Ground-state bootstrap of three coupled Kerr oscillators

Bosonic modes a, b and c have, with no cut-off on the number of quanta,
  H = a†²a² − a†a + b†²b² − b†b + c†²c² − c†c − 2(a†b + b†a) − 2(b†c + c†b) − 2(a†c + c†a).
Bound its lowest eigenvalue E₀ on both sides.

Bounds, including derived ones, are rounded outwards (lower ones down, upper ones up). Widths and growth factors come from the printed numbers, and keep two significant digits.

H conserves a†a + b†b + c†c. Means are taken in a ground state, averaged over all phase rotations that fix H, (b, c) → (c, b), (a, b) → (b, a) and complex conjugation, so they are real. The equations of motion are
  [a, H] = 2a†a² − a − 2b − 2c
  [b, H] = 2b†b² − 2a − b − 2c
  [c, H] = 2c†c² − 2a − 2b − c
No operator lowers the ground energy, so ⟨O†[H, O]⟩ ≥ 0:
  O = a: −2⟨a†²a²⟩ + ⟨a†a⟩ + 2⟨b†a⟩ + 2⟨c†a⟩ ≥ 0
  O = a†: 2⟨a†²a²⟩ + 3⟨a†a⟩ − 2⟨b†a⟩ − 2⟨c†a⟩ − 1 ≥ 0
  O = a†a: 2⟨b†a⟩ + 2⟨c†a⟩ ≥ 0
  O = a†b: 2⟨a†²b†a²b⟩ − 2⟨a†b†²ab²⟩ + 2⟨a†b†a²⟩ + 4⟨a†b†ab⟩ + 2⟨a†c†ab⟩ − 2⟨b†²ab⟩ − 2⟨b†c†ab⟩ − 2⟨b†²b²⟩ + 2⟨b†a⟩ + 2⟨c†b⟩ ≥ 0

By themselves, squares O†O with O above degree 2 add nothing, since their leading terms can't cancel. They count in the rows that impose both ⟨O†O⟩ ≥ 0 and ⟨O†[H, O]⟩ ≥ 0. The table has the least and greatest ⟨H⟩ that the constraints allow, for all O up to a degree, from exactly checked semidefinite duals. The width between them is relative to 3.85, the best upper bound's gain over the best coherent state, whose energy is about −18.75.

constraints | free moments | lower | upper | width | seconds
squares only | 8 | −22.76 | none | — | 0.07
both, degree 2 | 15 | −22.76 | −7.07 | 4.1 | 0.1
both, degree 3 | 35 | −22.662 | −21.42 | 0.32 | 0.5
both, degree 4 | 65 | −22.658 | −22.569 | 0.023 | 3
both, degree 5 | 111 | −22.658 | −22.576 | 0.021 | 34

A trial state with 18 oscillator states a mode gives E₀ ≤ −22.602. With constraints left out at degree 4, each bound's distance from the opposite end of the best interval, [−22.658, −22.602], grows by the factor in brackets:

restriction | lower | upper
O above degree 2 only annihilates | −22.76 (×2.8) | −7.71 (×170)
O above degree 2 has at most one creation operator | −22.659 (×1.0) | −9.52 (×150)
no O above degree 2 mixes modes | −22.701 (×1.8) | −12.20 (×120)
⟨O†[H, O]⟩ ≥ 0 only to degree 3, stationarity kept | −22.658 (×1.0) | −22.568 (×1.0)
⟨O†O⟩ only to degree 3 | −22.658 (×1.0) | −22.508 (×1.7)

With ⟨H⟩ at most the trial state's energy, the constraints bound other means, beside uncertified values.

mean of | certified at degree 4 | an optimum with squares only
a†a | [2.66, 2.95] | 2.80
a†²a² | [5.5, 6.9] | 6.15
a†b + b†a | [5.19, 5.74] | 5.47
a†b†ab | [6.5, 8.1] | 7.35

The best coherent state, rounded to a = 1.6, b = 1.6 and c = 1.6, gives E₀ ≤ −18.739. The ratio ⟨a†²a²⟩/⟨a†a⟩² is in [0.63, 0.98], so the number distribution is narrower than Poisson's.